The 3sσ level of an electron and the charges 5 and −2 at R = 3 bohr

An electron in ℝ³ has H = −½Δ − 5/r_A + 2/r_B in atomic units, with A and B fixed 3 apart. In ξ = (r_A+r_B)/3 and η = (r_B−r_A)/3, 3sσ has axial angular momentum m = 0, 2 nodes in ξ and no node in η. We enclose the 3sσ eigenvalue E.

Bounds are rounded outwards (lower ones down, upper ones up). Gaps and percentages come from the printed numbers, unless stated otherwise.

At R = 0 the level is the 3s state of charge 3, at −1/2. At large R, 3sσ becomes A's n = 3 parabolic state with n₁ = 2, n₂ = 0, at −25/18.

With E = −(2/9)p², 2r_Ar_B(H−E) splits into
X = −∂(ξ²−1)∂ + p²(ξ²−1) − 9ξ on ξ > 1 and Y = −∂(1−η²)∂ + p²(1−η²) − 21η on |η| < 1.
Let α be X's third eigenvalue, and β Y's lowest. Both grow with p, and they cancel at the p of 3sσ. So any p and λ with α ≥ λ ≥ −β prove E ≥ −(2/9)p², and the reverse inequalities prove the reverse.

For a lower bound take p = 2.12 and λ = 14, and put ν = 9/2p = 225/106 and x = 4.24(ξ−1). Expand in Laguerre functions, f = e^(−x/2) Σ cₖLₖ(x). X is the diagonal 8.48(k+1/2) − ν(ν−1) − 9, plus D†D with D = x d/dx + x/2 − 119/106. D†D is a sum of squares that link neighbouring k. Dropping the squares that reach k ≥ 4 can only lower X − 14. It leaves a diagonal tail ≥ 12.7 and this form, exact in the proof and rounded here:
−21.14c₀² − 12.66c₁² − 4.183c₂² + 4.297c₃² + (1.123c₀ + c₁)² + (0.1226c₁ + 2c₂)² + (−0.8774c₂ + 3c₃)².
Gaussian elimination, here and below on the exact form, gives the pivots −19.9 (c₀), −11.6 (c₁), 0.592 (c₂), 1.59 (c₃). Each negative one counts an eigenvalue under λ, and with 2 negative pivots, α ≥ 14.

On series Σ (2l+1)uₗPₗ(η) of Legendre polynomials, Y + 14 has the form Σ [(2l+1)(l²+l−7)uₗ² + 21(l+1)(uₗ−uₗ₊₁)² + 4.4944(l+1)(l+2)(uₗ−uₗ₊₂)²/(2l+3)]. Dropping the squares that reach l ≥ 6 leaves a tail ≥ 35 and this symmetric 6×6 band matrix:
l | diagonal | to l+1 | to l+2 | pivot
0 | 17.00 | −21 | −2.996 | 17.0
1 | 53.39 | −42 | −5.393 | 27.4
2 | 110.7 | −63 | −7.705 | 34.1
3 | 197.4 | −84 | −9.988 | 44.3
4 | 313.7 | −105 | – | 84.8
5 | 368.0 | – | – | 174
With no negative pivot, β ≥ −14 and E ≥ −(2/9)(2.12)² ≥ −0.999.

For an upper bound keep every square, but set the coefficients with k ≥ 4 or l ≥ 6 to zero, which can only raise α and β. At p = 2.1, λ = 13.9 and ν = 15/7, X − 13.9 gives
−21.15c₀² − 12.75c₁² − 4.349c₂² + 4.051c₃² + (1.143c₀ + c₁)² + (0.1429c₁ + 2c₂)² + (−0.8571c₂ + 3c₃)² + (−1.857c₃)²,
with pivots −19.8 (c₀), −11.7 (c₁), 0.393 (c₂), −0.337 (c₃), so α < 13.9. Y + 13.9 gives Σ [(2l+1)(l²+l−7.1)uₗ² + 21(l+1)(uₗ−uₗ₊₁)² + 4.41(l+1)(l+2)(uₗ−uₗ₊₂)²/(2l+3)], which is about −21 at (u₀, u₁, u₂, u₃, u₄, u₅) = (33, 25, 14, 6, 2, 1). So β < −13.9 and E < −0.980.

Keeping N Laguerre and L Legendre terms, and tuning p, gives these bounds on E. The spreads are the distances between the two bounds on α, and on β, at the true p.
N | L | α spread | β spread | lower | upper | gap/(−E) | time
0 | 0 | – | – | −2.10 | none | – | 6 ms
4 | 2 | 0.1 | 11 | −1.43 | −0.71 | 73% | 8 ms
4 | 4 | 0.1 | 2 | −1.08 | −0.96 | 12% | 8 ms
4 | 6 | 0.1 | 0.03 | −0.9908 | −0.9825 | 0.84% | 9 ms
5 | 8 | 0.01 | 0.0001 | −0.98593 | −0.98512 | 0.082% | 8 ms
6 | 8 | 0.002 | 0.0001 | −0.98551 | −0.98539 | 0.012% | 7 ms
8 | 8 | 4×10⁻⁵ | 0.0001 | −0.9854468 | −0.9854376 | 0.00093% | 9 ms
10 | 10 | 1×10⁻⁶ | 1×10⁻⁷ | −0.985438976 | −0.985438900 | 7.7×10⁻⁶% | 10 ms
The first row, with no squares, solves 10p + 4.5/p − 20.25/p² = 30. With long cuts but one whole group of squares omitted, the bound is −1.31 without D†D (33% too low), −1.27 without 21(1−η) (29% too low) and −1.061 without p²(1−η²) (7.7% too low).

Uncertified, the eigenfunctions of X and Y for 3sσ have ⟨ξ⟩ = 1.927, ⟨ξ²⟩ = 4.346, ⟨η⟩ = 0.865 and ⟨η²⟩ = 0.766. So ⟨1/r_A⟩ = (2/3)(1.927 + 0.865)/(4.346 − 0.766) = 0.520, ⟨1/r_B⟩ = (2/3)(1.927 − 0.865)/(4.346 − 0.766) = 0.198. Their unrounded values give ⟨−½Δ⟩ = 1.22 and, by the virial theorem, dE/dR = −0.078.

Stretching the pair in 3sσ, cuts that reach a gap of 0.01% before rounding give:
R | p | N | L | E
1.5 | 0.96 | 8 | 6 | [−0.82611, −0.82603]
3 | 2.1 | 7 | 8 | [−0.98546, −0.98543]
5 | 3.7 | 6 | 9 | [−1.0991, −1.0989]
8 | 6.2 | 5 | 11 | [−1.1862, −1.1860]
12 | 9.5 | 5 | 12 | [−1.2445, −1.2443]
25 | 20 | 5 | 17 | [−1.3144, −1.3142]